Moment hierarchy for the spin-1/2 Heisenberg model on a five-coordinated cubic net, J = (1, 1)

Spins 1/2 sit on an infinite five-coordinated cubic net. Its 3D cell has six sites (A1 to A6), and A6(0,1,1) is A6 shifted by (0,1,1) cells. Each cell's 15 bonds form two symmetry classes:
class 1, J₁ = 1: A1–A3, A2–A4, A5–A6(0,1,1) (making dimers)
class 2, J₂ = 1: A1–A2, A1–A4(1,1,0), A1–A5(1,0,0), A1–A6(1,1,1), A2–A3, A2–A5, A2–A6, A3–A4(1,1,0), A3–A5(0,0,−1), A3–A6(0,1,0), A4–A5, A4–A6 (making a connected net)
H = Σ J Sᵢ·Sⱼ counts each bond once, with ħ = 1. Bound the ground-state energy per site, e.

Bounds and proved ranges are rounded outwards (lower ends down, upper ends up), and a tiny safety margin can shift even round values. Gaps and percentages come from the printed numbers.

Let c₁, c₂ be the means of ⟨S·S⟩ over each class. Then e = 0.5 c₁ + 2c₂. Squares give a first bound. Their four-spin terms cancel by S×S = iS, and an unbonded pair is given its extreme S·S.
Let S be A1's spin, and L₁ the spin of A3 and L₂ the sum over A2, A4(1,1,0), A5(1,0,0), A6(1,1,1). For U = −2.9 S − 0.4 L₁ − 0.5 L₂ + iS×(0.9 L₁ + L₂) and V = 1.4 + S·(0.9 L₁ + L₂),
  0 ≤ U†·U + V² = 8.2675 + 8.53 S·L₁ + 9.5 S·L₂ + 0.7675 L₁² + 1.75 L₁·L₂ + L₂².
On average S·L₁ = c₁, S·L₂ = 4c₂, L₁² = 0.75, L₁·L₂ ≤ 0.5 + 2c₂ and L₂² ≤ 5.5 + 2c₁, so 10.53 c₁ + 41.5 c₂ ≥ −15.218125.
Multiplying by 4/83 gives e ≥ −0.73341 + R, with the remainder R = −0.00747 c₁ (rounded away from zero). Since c₁ ≤ 1/4, R ≥ −0.00187. So e ≥ −0.7353.

Any state bounds e from above. These repeat a unit along the given cell vectors, perhaps with commuting or disjoint gates on top, so that interval arithmetic can evaluate them on the infinite lattice.
optimized unit | repeated by | e ≤
twelve unentangled spins | (1,1,0) (1,0,1) (0,1,1) | −0.375 + 10⁻⁶
twelve spins with 30 commuting gates exp(−iθSᶻSᶻ), one a bond, in local axes | (1,1,0) (1,0,1) (0,1,1) | −0.5336
one 12-site cluster | (1,1,0) (1,0,1) (0,1,1) | −0.5015
one 16-site and one 8-site cluster joined by six 4-site gates | (1,2,1) (1,0,1) (1,0,−1) | −0.5557

The matrix ⟨P†Q⟩ over any list of operators is positive semidefinite in every state. A ground state averaged over symmetries keeps its energy, so entries can be equated under translations and 24 point operations, and many vanish or coincide by spin symmetries and time reversal. Optimizing over the remaining entries, or moments, is a semidefinite program, whose dual certificate is verified in interval arithmetic. The list is centred on A1, with 1 included, and reach is the sum of an operator's sites' distances from the centre, in bonds. For example, with A1, A3, A2 as sites 0 to 2, the matrix's real part, summed over components, includes
P \ Q | S₀ | S₁ | S₂ | iS₀×S₁ | iS₀×S₂
S₀ | 3/4 | c₁ | c₂ | −c₁ | −c₂
S₁ | c₁ | 3/4 | c₂ | c₁ | 0
S₂ | c₂ | c₂ | 3/4 | 0 | c₂
iS₀×S₁ | −c₁ | c₁ | 0 | 3/8 − (1/2)c₁ | (1/2)c₂
iS₀×S₂ | −c₂ | 0 | c₂ | (1/2)c₂ | 3/8 − (1/2)c₂

rung | operators added (how many) | moments | e ≥ | relative gap to −0.5557 | uncertified c₁, c₂ | seconds
1 | Sᵢ to reach 1 (6) | 5 | −1.1251 | 102% | 0.75, −0.75 | <0.1
2 | Sᵢ to reach 4 (102) | 126 | −1.1251 | 102% | 0.75, −0.75 | 0.1
3 | Sᵢ·Sⱼ on bonds to reach 4 (29) | 181 | −0.8001 | 44% | 0.10, −0.42 | 0.1
4 | Sᵢ×Sⱼ on bonds to reach 5 (66) | 473 | −0.6169 | 11% | 0.02, −0.31 | 0.7
5 | rank-2 SᵢSⱼ on bonds to reach 4 (29) | 473 | −0.6169 | 11% | 0.02, −0.31 | 0.7
6 | products of spins two steps apart to reach 2 (60) | 902 | −0.6097 | 9.7% | 0.02, −0.31 | 2
7 | three-spin products to reach 2 (40) | 1390 | −0.5981 | 7.6% | 0.10, −0.32 | 3
8 | Sᵢ·Sⱼ on bonds to reach 5 (66); Sᵢ×Sⱼ on bonds to reach 6 (88); rank-2 SᵢSⱼ on bonds to reach 5 (66); products of spins two steps apart to reach 3 (102); three-spin products to reach 5 (212) | 4499 | −0.5907 | 6.3% | 0.11, −0.32 | 44
Rank 2 is the symmetric traceless part of the tensor product, and pairs two steps apart get all three products. Three-spin products live on connected triples, as Sᵢ(Sⱼ·Sₖ) and Sᵢ·(Sⱼ×Sₖ). The levels of a four-arm star require 4c₂ ≥ −1.5, but rungs 1, 2 and 3 have −3.00, −3.00 and −1.68. Rung 4 has −1.24.

Starting from rung 7's −0.5981, each group of operators is either dropped or extended by one shell, and the extensions' gains were used to choose rung 8:
operators | e ≥ if dropped | next reach (how many) | moments | e ≥ if extended
Sᵢ | −0.6182 | 5 (183) | 2029 | −0.5978
Sᵢ·Sⱼ on bonds | −0.5982 | 5 (66) | 1588 | −0.5981
Sᵢ×Sⱼ on bonds | −0.6191 | 6 (88) | 1594 | −0.5978
rank-2 SᵢSⱼ on bonds | −0.5981 | 5 (66) | 1588 | −0.5981
products of spins two steps apart | −0.6025 | 3 (102) | 1640 | −0.5969
three-spin products | −0.6097 | 3 (100) | 1686 | −0.5944
Dropping Sᵢ×Sⱼ on bonds costs most, 0.021 or 50% of that rung's gap. Of the extensions that were run, that of three-spin products gains most, 0.0037 or 8.7% of that rung's gap. Adding Sᵢ·Sⱼ on bonds gained 0.325 at first, but only 0.0001 of that is lost by dropping them now.

Rung 8 raises the −0.7353 worked out above to −0.5907, with a separate certificate that isn't printed. So −0.5907 ≤ e ≤ −0.5557, which is 0.1807 to 0.2157 below the unentangled state's −0.375. Diagonalizing 18 sites with periods (1,1,−1) (1,0,1) (0,1,1) gives an uncertified −0.5710. Minimizing and maximizing a mean under rung 7 and e ≤ −0.5557 bounds it too.
symmetry-averaged mean | rung 8, uncertified | best trial state | proved range
c₁ | 0.110 | 0.190 | −0.194 to 0.233 (valid, but the solve stopped short)
c₂ | −0.323 | −0.325 | −0.343 to −0.229
S·S on A1–A5 (2 steps) | 0.142 | not run | 0.002 to 0.224
S·S on A1–A3(1,0,1) (2 steps) | 0.196 | not run | 0.030 to 0.248
S·S on A1–A3(1,0,0) (3 steps) | −0.124 | not run | −0.289 to 0.115
S·S on A1–A2(0,1,0) (3 steps) | 0.078 | not run | −0.133 to 0.242
S·S on A1–A1(0,1,1) (4 steps) | 0.122 | not run | not run

At other values of the spin S, rung 7 and a state with commuting gates, its repeating unit and angles chosen afresh for each row, give these bounds, beside the rung's uncertified means, all divided by S²:
S | e/S² ≥ | e/S² ≤ | relative gap | c₁ | c₂ | S·S on A1–A5
1 | −1.9329 | −1.8030 | 7.2% | 0.50 | −1.09 | 0.67
3/2 | −1.7799 | −1.6984 | 4.8% | 0.65 | −1.05 | 0.76
2 | −1.7063 | −1.6474 | 3.6% | 0.73 | −1.04 | 0.81
5/2 | −1.6632 | −1.6172 | 2.8% | 0.78 | −1.03 | 0.85
3 | −1.6350 | −1.5973 | 2.4% | 0.82 | −1.02 | 0.87